The saturation field of the spin-1 Heisenberg sawtooth chain with biquadratic exchange

Each cell n ∈ ℤ has spins aₙ and bₙ of length 1 (ħ = 1), and

H = H₀ − h Sᶻ_total, with H₀ = Σₙ [aₙ·bₙ + bₙ·aₙ₊₁ + 0.25 aₙ·aₙ₊₁ − (aₙ·bₙ)² − (bₙ·aₙ₊₁)² − 0.25 (aₙ·aₙ₊₁)²].

Bracket h_sat, the least h at which the polarized state is a ground state.

Bounds and percentage ranges are rounded outwards (lower ends down, upper ends up). Excesses come from the printed numbers.

The polarized state has ⟨H₀⟩ = 2 × 1 + 0.25 × 1 − 2 × 1 − 0.25 × 1 = 0 per cell. A magnon (one spin lowered by a step) of momentum k costs an eigenvalue of h + T, where the Hermitian matrix T has

T_aa = −2.5 + 0.5 cos k, T_bb = −2, T_ab = 1 + e^(−ik).

With u = cos k, det(h + T) = h² + 0.5uh − 4.5h − 3u + 3. This is h(h − 4) at k = 0 and (h − 3)(h − 2) at k = π. Over all k, the largest root in h occurs at k = 0. Below it a magnon lowers the energy, so h_sat ≥ h₁ = 4, where det(h + T) = −(u − 1).

N magnons that change H₀ by E prove h_sat ≥ −E/N. A site named twice is lowered twice. On Bloch sums of the magnon pairs a₁a₁, a₁b₁, b₁b₁ and b₁a₂ with momentum 0, H₀ changes by [[−8, 2, −2, 2], [2, −4.5, 2, 0.25], [−2, 2, −6, 2], [2, 0.25, 2, −4.5]], with lowest level at most −11.3955, so h_sat ≥ 5.6977, above h₁. Each row below limits the span from the first magnon to the last, in sites ordered a₁, b₁, a₂, …, which cramps the larger N.

N | greatest span | states | momentum | mean span | h_sat ≥ | above h₁?
2 | 48 | 98 | 0 | 0.3 | 5.72987 | yes
3 | 24 | 648 | 0 | 12.7 | 5.14187 | yes
4 | 12 | 860 | 0 | 7.2 | 5.67166 | yes
5 | 8 | 756 | 0 | 6.2 | 5.09151 | yes
6 | 6 | 432 | 0 | 5.3 | 4.88710 | yes

The two magnons favour a₁a₁ (49%), b₁b₁ (26%) and a₁b₁ (12%), with the rest spread over other configurations.

From above, H is the sum of the translates of

K = a₁·b₁ + b₁·a₂ + (1/4) a₁·a₂ − (a₁·b₁)² − (b₁·a₂)² − (1/4) (a₁·a₂)² − h[(1/2) (aᶻ₁ + aᶻ₂) + bᶻ₁],

whose polarized state lies below all its states with 1, 2, 3 and 4 magnons beyond h ≈ 4.000, 5.933, 4.650 and 3.943 respectively (no larger number needs more than the highest of these), so h_sat ≤ 5.933. Longer runs of sites, and added terms that cancel between translates, give these upper bounds:

best cluster tried of each length | equal shares | best terms added | excess over 5.72987 | time
a₁b₁a₂ | 5.933 | 5.933 | 3.5% | 0.07 s
a₁…b₂ | 7.918 | 5.7321 | 0.039% | 0.1 s
b₁…b₃ | 6.538 | 5.72990 | 0.00052% | 0.2 s
a₁…b₃ | 6.958 | 5.72989 | 0.00035% | 1 s

So 5.72987 ≤ h_sat ≤ 5.72989, which exceeds h₁ by 43.2 to 43.3%. The lower bound comes from the row with N = 2 and greatest span 48, and the upper from the row a₁…b₃, by separate certificates that are not printed.

With coupling g on (aₙ·aₙ₊₁)², and 2, 3 and 4 magnons kept within spans of only 32, 16 and 10 sites, which can understate or hide their binding:

g | h₁ | reached at | from 2 to 4 magnons | best upper bound on a₁…b₃
−0.125 | 4 | k = 0 | 5.6168 (N = 2) | 5.6169
−0.375 | 4 | k = 0 | 5.8609 (N = 2) | 5.8612
−0.5 | 4 | k = 0 | 6.0111 (N = 2) | 6.0119
−0.75 | 4 | k = 0 | 6.3685 (N = 2) | 6.3712
−1 | 4 | k = 0 | 6.7940 (N = 2) | 6.7999